A one-particle bond with moving nuclei: masses 1500, 1000 and 1 and charges 0.8, 0.8 and −1

In the 3D continuum (ħ = 1), three particles with masses 1500, 1000 and 1 and charges 0.8, 0.8 and −1 have
H = p₁²/3000 + p₂²/2000 + p₃²/2 + 0.64/r₁₂ − 0.8/r₁₃ − 0.8/r₂₃.
E is the bottom of the spectrum at zero total momentum.

Final and intermediate bounds are rounded outwards (lower ones down, upper ones up) unless uncertified, with their coefficients and those of P rounded in the safe direction. Gaps come from the printed bounds.

1. Trial states. Any state's mean energy bounds E from above. With R = r₁₂, take ψ² = Rⁿ exp(−r₁₃ − r₂₃ − (b − 1)R). Integrating out particle 3 leaves R the weight (3 + 3R + R²)Rⁿ⁺²e^(−bR), and a factor 1/r₁₃ replaces the bracket by 3 + 3R. Below, the integrals are in units of n!/bⁿ⁺¹. By parts, ψ = e^(−F) has ⟨pᵢ²⟩ = ⟨∇ᵢ²F⟩/2. With ⟨1/r₂₃⟩ = ⟨1/r₁₃⟩, that gives ⟨p₃²⟩ = ⟨1/r₁₃⟩ and ⟨p₁²⟩ = ⟨p₂²⟩ = ⟨2/r₁₃ + 2(b − 1)/R − n/R²⟩/4. The kinetic energy is T = (1201/2400)⟨1/r₁₃⟩ + (2(b − 1)⟨1/R⟩ − n⟨1/R²⟩)/4800, and the net attraction is V = 1.6⟨1/r₁₃⟩ − 0.64⟨1/R⟩. The best dilation gives −V²/(4T). A scan up to n = 24 suggests the last of these:
n = 0, b = 1.3: the norm is 6/1.3² + 18/1.3³ + 24/1.3⁴ ≈ 20.1464, and ⟨1/r₁₃⟩ ≈ (6/1.3² + 18/1.3³)/20.1464 ≈ 0.58290 and ⟨1/R⟩ ≈ (3/1.3 + 6/1.3² + 6/1.3³)/20.1464 ≈ 0.42633.
So T ≤ 0.29175, V ≥ 0.65978 and E ≤ −0.65978²/(4·0.29175) ≤ −0.3730.
n = 8, b = 5: the norm is 270/5² + 2970/5³ + 11880/5⁴ = 53.568, and ⟨1/r₁₃⟩ ≈ (270/5² + 2970/5³)/53.568 ≈ 0.64516, ⟨1/R⟩ ≈ (27/5 + 270/5² + 990/5³)/53.568 ≈ 0.45027 and ⟨1/R²⟩ ≈ (3 + 27/5 + 90/5²)/53.568 ≈ 0.22401.
So T ≤ 0.32323, V ≥ 0.74408 and E ≤ −0.74408²/(4·0.32323) ≤ −0.4282.
n = 24, b = 12.4: the norm is 1950/12.4² + 52650/12.4³ + 491400/12.4⁴ ≈ 61.08128, and ⟨1/r₁₃⟩ ≈ (1950/12.4² + 52650/12.4³)/61.08128 ≈ 0.659717, ⟨1/R⟩ ≈ (75/12.4 + 1950/12.4² + 17550/12.4³)/61.08128 ≈ 0.457345 and ⟨1/R²⟩ ≈ (3 + 75/12.4 + 650/12.4²)/61.08128 ≈ 0.217346.
So T ≤ 0.33122, V ≥ 0.76284 and E ≤ −0.76284²/(4·0.33122) ≤ −0.4392.

2. Fixed nuclei, from below. Dropping p₁² and p₂² can only lower E (Brattsev and Epstein). With r₁ and r₂ for r₁₃ and r₂₃, in units of length 5/4, E is at least 0.64 times the least value of ε + 0.8/R, where ε is the lowest level of h = −∇²/2 − 1/r₁ − 1/r₂ with centres R apart. Put ξ = (r₁ + r₂)/R, η = (r₂ − r₁)/R, x = η² and ψ = (ξ + c)^σ·e^(−pξ)P(x), with σ = 2R/(2p) − 1. Then hψ/ψ + 2p²/R² = (GP/P − f)/(2r₁r₂), where y = 1/(ξ + c),
f = σ[2pc + σ + 1 − 2(p(c² − 1) + cσ)y + (σ − 1)(c² − 1)y²] and GP = (1 − x)(p²P − 2P′ − 4xP″) + 4xP′.
By Barta's inequality, P > 0 and GP ≥ P·max f prove that h is at least −2p²/R². P comes from the power series, and a polynomial is nonnegative on [0, 1] if its coefficients' running sums are.
R = 1.1, p = 0.928: σ = 2.2/1.856 − 1 ≈ 0.18534, and c = 0.92 gives f ≤ 0.5362 − 0.0103y + 0.0232y² ≤ 0.5372 for 0 < y ≤ 1/1.92. P = 1 + 0.16x has GP − 0.5372P = 0.003984 + 0.15065344x − 0.13778944x² ≥ 0. So R²ε ≥ −1.722368.
R = 2.5, p = 1.77: σ = 5/3.54 − 1 ≈ 0.41243, and c = 0.9 gives f ≤ 1.897 − 0.028y + 0.047y² ≤ 1.897 for 0 < y ≤ 1/1.9. P = 1 + 0.617x + 0.111x² has GP − 1.897P = 0.0019 − 0.0003497x + 0.4241856x² − 0.3477519x³ ≥ 0. So R²ε ≥ −6.2658.
R = 4.5, p = 2.78: σ = 9/5.56 − 1 ≈ 0.61871, and c = 0.9 gives f ≤ 4.098 − 0.035y + 0.045y² ≤ 4.098 for 0 < y ≤ 1/1.9. P = 1 + 1.81x + 0.8x² + 0.16x³ has GP − 4.098P = 0.0104 + 0.102624x + 0.115916x² + 1.118144x³ − 1.236544x⁴ ≥ 0. So R²ε ≥ −15.4568.

3. Between those distances. R²ε is concave, since in units of R the operator R²h is linear in R. So it lies above its chords, and for U = ε + 0.8/R:
R ≤ 0.64: the united atom gives R²ε ≥ −2R², and U ≥ −0.75.
0.64 to 1.1: R²ε ≥ 0.437 − 1.964R, so U ≥ 0.437/R² − 1.164/R ≥ −0.776, with the minimum at R ≈ 0.751.
1.1 to 2.5: R²ε ≥ 1.848 − 3.246R, so U ≥ 1.848/R² − 2.446/R ≥ −0.810, with the minimum at R ≈ 1.51.
2.5 to 4.5: R²ε ≥ 5.224 − 4.596R, so U ≥ 5.224/R² − 3.796/R ≥ −0.690, with the minimum at R ≈ 2.75.
R ≥ 4.5: ε rises with R (Lieb and Simon), so U ≥ −15.4568/4.5² ≥ −0.764.
So E ≥ −0.64·0.810 = −0.5184.

Result: −0.5184 ≤ E ≤ −0.4392. The gap is 18.0% of the trial state's total binding, 0.4392. The continuum starts with the atom of particles 1 and 3, at −(1500/1501)·0.8²/2 = −480/1501. So the system is bound by at least 0.1194, against 0.0532 from n = 0. The exact fixed-nucleus curve, which guided each R and p, would give −0.458 as the lower bound (uncertified).

Second case. Three particles with masses 1500, 1000 and 1 and charges 0.9, 0.9 and −1 have
H = p₁²/3000 + p₂²/2000 + p₃²/2 + 0.81/r₁₂ − 0.9/r₁₃ − 0.9/r₂₃.

1. Trial states. The kinetic energy is T = (1201/2400)⟨1/r₁₃⟩ + (2(b − 1)⟨1/R⟩ − n⟨1/R²⟩)/4800, and the net attraction is V = 1.8⟨1/r₁₃⟩ − 0.81⟨1/R⟩. The best dilation gives −V²/(4T). A scan up to n = 24 suggests the last of these:
n = 0, b = 1.2: the norm is 6/1.2² + 18/1.2³ + 24/1.2⁴ ≈ 26.1574, and ⟨1/r₁₃⟩ ≈ (6/1.2² + 18/1.2³)/26.1574 ≈ 0.55752 and ⟨1/R⟩ ≈ (3/1.2 + 6/1.2² + 6/1.2³)/26.1574 ≈ 0.38761.
So T ≤ 0.27903, V ≥ 0.68957 and E ≤ −0.68957²/(4·0.27903) ≤ −0.4260.
n = 8, b = 4.7: the norm is 270/4.7² + 2970/4.7³ + 11880/4.7⁴ ≈ 65.17496, and ⟨1/r₁₃⟩ ≈ (270/4.7² + 2970/4.7³)/65.17496 ≈ 0.626454, ⟨1/R⟩ ≈ (27/4.7 + 270/4.7² + 990/4.7³)/65.17496 ≈ 0.421985 and ⟨1/R²⟩ ≈ (3 + 27/4.7 + 90/4.7²)/65.17496 ≈ 0.196685.
So T ≤ 0.31382, V ≥ 0.78580 and E ≤ −0.78580²/(4·0.31382) ≤ −0.4919.
n = 24, b = 11.5: the norm is 1950/11.5² + 52650/11.5³ + 491400/11.5⁴ ≈ 77.4590, and ⟨1/r₁₃⟩ ≈ (1950/11.5² + 52650/11.5³)/77.4590 ≈ 0.63728, ⟨1/R⟩ ≈ (75/11.5 + 1950/11.5² + 17550/11.5³)/77.4590 ≈ 0.42353 and ⟨1/R²⟩ ≈ (3 + 75/11.5 + 650/11.5²)/77.4590 ≈ 0.18638.
So T ≤ 0.31983, V ≥ 0.80404 and E ≤ −0.80404²/(4·0.31983) ≤ −0.5053.

2. Fixed nuclei, from below. With r₁ and r₂ for r₁₃ and r₂₃, in units of length 10/9, E is at least 0.81 times the least value of ε + 0.9/R, where ε is the lowest level of h = −∇²/2 − 1/r₁ − 1/r₂ with centres R apart.
R = 1.3, p = 1.07: σ = 2.6/2.14 − 1 ≈ 0.21495, and c = 0.9 gives f ≤ 0.676 + 0.005y + 0.033y² ≤ 0.688 for 0 < y ≤ 1/1.9. P = 1 + 0.22x has GP − 0.688P = 0.0169 + 0.275618x − 0.251878x² ≥ 0. So R²ε ≥ −2.2898.
R = 2.6, p = 1.83: σ = 5.2/3.66 − 1 ≈ 0.42077, and c = 0.9 gives f ≤ 1.984 − 0.026y + 0.047y² ≤ 1.984 for 0 < y ≤ 1/1.9. P = 1 + 0.68x + 0.13x² has GP − 1.984P = 0.0049 + 0.099232x + 0.500185x² − 0.435357x³ ≥ 0. So R²ε ≥ −6.6978.
R = 5.7, p = 3.38: σ = 11.4/6.76 − 1 ≈ 0.68639, and c = 0.9 gives f ≤ 5.334 + 0.034y + 0.041y² ≤ 5.364 for 0 < y ≤ 1/1.9. P = 1 + 3.03x + 2.09x² + 0.66x³ has GP − 5.364P = 0.0004 + 0.038612x + 0.050304x² + 7.842868x³ − 7.540104x⁴ ≥ 0. So R²ε ≥ −22.8488.

3. Between those distances. R²ε is concave, since in units of R the operator R²h is linear in R. So it lies above its chords, and for U = ε + 0.9/R:
R ≤ 0.68: the united atom gives R²ε ≥ −2R², and U ≥ −0.677.
0.68 to 1.3: R²ε ≥ 0.572 − 2.202R, so U ≥ 0.572/R² − 1.302/R ≥ −0.741, with the minimum at R ≈ 0.879.
1.3 to 2.6: R²ε ≥ 2.118 − 3.391R, so U ≥ 2.118/R² − 2.491/R ≥ −0.733, with the minimum at R ≈ 1.70.
2.6 to 5.7: R²ε ≥ 6.848 − 5.21R, so U ≥ 6.848/R² − 4.31/R ≥ −0.679, with the minimum at R ≈ 3.18.
R ≥ 5.7: ε rises with R (Lieb and Simon), so U ≥ −22.8488/5.7² ≥ −0.704.
So E ≥ −0.81·0.741 ≥ −0.6003.

Result: −0.6003 ≤ E ≤ −0.5053. The gap is 18.8% of the trial state's total binding, 0.5053. The continuum starts with the atom of particles 1 and 3, at −(1500/1501)·0.9²/2 = −1215/3002. So the system is bound by at least 0.1005, against 0.0212 from n = 0. The exact fixed-nucleus curve would give −0.531 as the lower bound (uncertified).